Ground state of 16 particles with the Coulomb repulsion 1/r on a cone

16 identical classical particles lie on the cone z = ρ, ρ ≤ 1 (ρ is the distance from the z axis). Each of the 120 pairs adds v = 1/r, with r the straight-line distance. Enclose the lowest energy E₀ over all configurations.

Bounds, including the cost of any other n, are rounded outwards (lower ones down, upper ones up). Gaps come from the printed bounds.

The tangent in r² at r = 1.46 gives v ≥ 1.0273 − 0.16067r² (rounded outwards). All points lie in a ball of squared radius 1, so Σ_pairs r² ≤ 256, and E₀ ≥ 82.1. A regular 16-gon at ρ = 1 has the distances 0.39, 0.765, 1.111, 1.414, 1.663, 1.848, 1.962, 2. Unrounded, they give v = 2.56, 1.31, 0.900, 0.707, 0.601, 0.541, 0.510, 0.500, so E₀ ≤ 118.07.

The best of 600 numerical descents (point group C3v), with its particles grouped by place on the meridian, and with distances and energies from the unrounded positions:
particles | ρ | z | azimuths φ (°) | nearest r | Σv within
1 | 0 | 0 | – | 0.663 | 0
3 | 0.469 | 0.469 | 105 225 345 | 0.663 | 3.6935
12 | 1 | 1 | 0 30 60 89 120 150 180 209 240 270 300 329 | 0.51 to 0.52 | 59.8115
Pairs between rows add 4.5235 (1 with 2), 8.4853 (1 with 3), 32.1490 (2 with 3). The total, verified and rounded up, gives E₀ ≤ 108.6628.

Let K(x, x′) = Σ_m K_m(s, s′) cos m(φ − φ′), s being the place on the meridian. If each K_m is a positive semidefinite form in a few functions of s, then Σ_ij K, with i = j included, is a sum of squares. Subtracting it and sharing the one-body terms among the pairs gives E₀ ≥ 120 min [v − 2K(x, x′) + W(x) + W(x′)] with W = −K(x, x)/15. With functions adapted to the trial configuration above, a semidefinite program picks K at sampled positions, and the minimum is then bounded rigorously on small cells that cover all positions. Its dual, the relaxed optimum, is a pair distribution that no configuration need have. The table gives its (uncertified) particle count and mean z in zones cut midway between the rows above. Gaps are relative to 16a|v′(a)| = 30.9, with a = 0.517 the median nearest distance.
functions for m = 0, 1, … | relaxed optimum | lower bound | gap | seconds
3 2 1 1 | 1.33 at ≈0, 0.07 at 0.39, 14.6 at 1 | 98.85 | 32% | 6.1
4 3 2 1 1 1 | 1.55 at ≈0, 1.1 at 0.5, 13.35 at 1 | 104.92 | 12% | 5.2
6 4 3 3 2 2 1 1 1 | 1 at ≈0, 2.24 at 0.43, 12.76 at 1 | 108.219 | 1.4% | 6.7
8 6 5 5 4 4 3 2 2 1 1 1 1 | 1 at ≈0, 2.52 at 0.44, 12.48 at 1 | 108.5734 | 0.29% | 8.6
11 9 8 7 6 6 5 5 4 4 3 2 2 2 1 1 1 | 1 at ≈0, 2.53 at 0.44, 12.47 at 1 | 108.5778 | 0.28% | 11

A harmonic costs nothing on a thin ring where its own sum vanishes. On the trial's largest row, the unrounded angles give Σ_ij cos m(φ − φ′) = 0, 0, 0.01, 0, 0, 0.0005, 0, 0, 0.11, 0, 0, 143.61, 0, 0 for m = 1 to 14. Of the best kernel's gap of 0.0850 (with shares from unrounded values), 50% is the trial's Σ_ij K, led by m = 0 (48%). Passing from sampled positions to whole cells loses 7%, and the rest is pairs above the minimum.

The number n of particles with z < 0.71875 is 4 in the trial and 3.53 in the best kernel's relaxed optimum. Once n is fixed, pairs with two, one or no particles there can have separate minima. For n = 4 a new kernel gives 6 × 0.9547202 + 48 × 0.9153162 + 66 × 0.8937906 ≥ 108.6536. One more kernel is made for n = 0 to 3 together and one for n = 5 to 16 together (20 s in all), and each n takes the best bound from any kernel, the earlier ones included:
n | E, at least
0 to 1 | 109.8997
2 | 109.3842
3 | 108.6990
4 | 108.6536
5 | 109.5755
6 | 110.8525
7 to 16 | 112.1837
Every ground state thus has n = 4, and any other n costs at least 0.036 more. In all, 108.6536 ≤ E₀ ≤ 108.6628, a gap of 0.030% against the tangent's 86%.